Bounds on the addition energy of a 12-site piece of the triangular lattice in the Hubbard model

The sites, with one orbital each, lie on a triangular grid:

         1   2
       3           4
 5   6   7       8   9
  10      11  12

The 14 nearest-neighbour bonds are 1–2, 5–6–7, 8–9, 11–12, 1–3, 3–6, 3–7, 4–8, 4–9, 5–10, 6–10, 7–11 and 8–12. The Hamiltonian is H = −t Σ hᵢⱼ + U Σ nᵢ↑nᵢ↓, where hᵢⱼ = Σσ (c†ᵢσ cⱼσ + h.c.) hops along a bond. Here t = −1 and U = 4, so energies are in units of |t|.

E(N) is the lowest energy of this finite lattice model with N electrons and any spin. We bound Δ = E(15) + E(13) − 2E(14).

Bounds are rounded outwards (lower ones down, upper ones up). Differences and percentages come from the printed numbers.

The one-electron levels are −1.9107, −1.7738, −1.4508, −1 (twice), −0.8387, −0.2591, 0.6043, 1.2253, 1.4688, 2.2147 and 2.7201, so 14 free electrons close a shell below a gap of 0.8634. Site by site, the frontier orbitals are (0.11, −0.43, 0.40, −0.24, −0.06, 0.08, −0.30, 0.30, −0.24, −0.06, −0.41, 0.40) at −0.2591 and (0.28, 0.46, −0.29, −0.21, 0.28, −0.11, −0.34, 0.08, −0.21, 0.28, 0.20, 0.46) at 0.6043.

energy | N = 13 | N = 14 | N = 15 | second difference
free electrons | −16.2071 | −16.4662 | −15.8619 | 0.8634
least interaction energy | 4 | 8 | 12 | 0
best determinant found (upper bounds) | −3.370 | −0.922 | 2.306 | 0.780
Lanczos vector (upper bounds) | −5.074 | −2.773 | 0.619 | 1.091

The Lanczos vectors have spins 1/2, 0 and 1/2. To prove Δ > 0, lower bounds on E(13) and E(15) must add up to more than 2×(−2.773) = −5.546. For each N we minimize ⟨H⟩ over moments for which ⟨A†B⟩ is a positive semidefinite matrix and ⟨A†(Σnᵢ − N)⟩ = 0, averaging over the four permutations of the sites that preserve H, and verify the dual solution in interval arithmetic. For N = 13 and 15 every multiplet has a member with total Sᶻ = ½, so that is fixed too. Rung 0 draws A and B from 1, cᵢσ, nᵢ, nᵢ↑nᵢ↓, cᵢ↑cᵢ↓ and the spins Sᵢ, and each later rung adds a family, all together with adjoints, spin-rotated images and i ↔ j.

rung | added | most moments | seconds | E(13) ≥ | E(14) ≥ | E(15) ≥ | Δ ≥ | Δ ≤
0 | – | 635 | 0.5 | −12.106 | −8.466 | −3.862 | −10.422 | 12.477
1 | nᵢ↓cᵢ↑ on the 12 sites | 913 | 1.1 | −6.254 | −3.532 | −0.253 | −0.961 | 2.609
2 | Sᶻᵢcⱼ↑ + S⁻ᵢcⱼ↓ on the 14 bonds | 2096 | 10 | −5.496 | −3.054 | 0.337 | 0.387 | 1.653
3 | Sᶻᵢcₖ↑ + S⁻ᵢcₖ↓ on the 13 pairs i, k two bonds apart | 3951 | 50 | −5.367 | −2.948 | 0.406 | 0.585 | 1.441

Rung 2 is the first to prove Δ > 0. By the last, 14 electrons are favoured over both 13 and 15 for every chemical potential between −2.773 + 5.367 = 2.594 and 0.406 + 2.773 = 3.179. The last brackets on the three energies are 0.293, 0.175 and 0.213 wide, which makes that on Δ 0.856 wide, or 78% of the trial states' |Δ|.

Rung 2 gives these bounds when it is told less about the sector.

rung 2 with | E(13) ≥ | E(14) ≥ | E(15) ≥ | Δ ≥ | Δ ≤
no condition on Sᶻ | −5.548 | −3.054 | 0.278 | 0.276 | 1.653
only ⟨Σnᵢ⟩ = N | −5.548 | −3.054 | 0.278 | 0.276 | 1.653

These are some of the last rung's uncertified moments, with the symmetry-averaged trial states' in brackets.

moment | N = 13 | N = 14 | N = 15
⟨n₁⟩ | 1.020 (1.018) | 1.043 (1.030) | 1.188 (1.184)
⟨n₂⟩ | 1.022 (1.019) | 1.042 (1.031) | 1.163 (1.175)
⟨n₃⟩ | 1.091 (1.114) | 1.156 (1.162) | 1.254 (1.262)
⟨n₄⟩ | 1.094 (1.083) | 1.270 (1.280) | 1.313 (1.312)
⟨n₅⟩ | 1.146 (1.157) | 1.185 (1.175) | 1.273 (1.266)
⟨n₆⟩ | 1.206 (1.227) | 1.253 (1.259) | 1.292 (1.294)
⟨n₇⟩ | 1.091 (1.116) | 1.148 (1.154) | 1.247 (1.256)
Σ⟨nᵢ↑nᵢ↓⟩ | 1.984 (2.057) | 2.812 (2.859) | 3.627 (3.684)

Around other electron numbers, rung 2 gives:

N | E(N) ≥ | E(N) ≤ | Δ ≥ | trial Δ | Δ ≤
10 | −9.522 | −8.959 | – | – | –
11 | −8.796 | −8.164 | −0.771 | 0.287 | 1.551
12 | −7.577 | −7.082 | −0.128 | 0.926 | 1.916
13 | −5.496 | −5.074 | −0.483 | 0.293 | 1.137
14 | −3.054 | −2.773 | 0.387 | 1.091 | 1.653
15 | 0.337 | 0.619 | −0.245 | 0.281 | 0.845
16 | 4.047 | 4.292 | 0.046 | 0.598 | 1.088
17 | 8.293 | 8.563 | −0.196 | 0.353 | 0.893
18 | 12.883 | 13.187 | – | – | –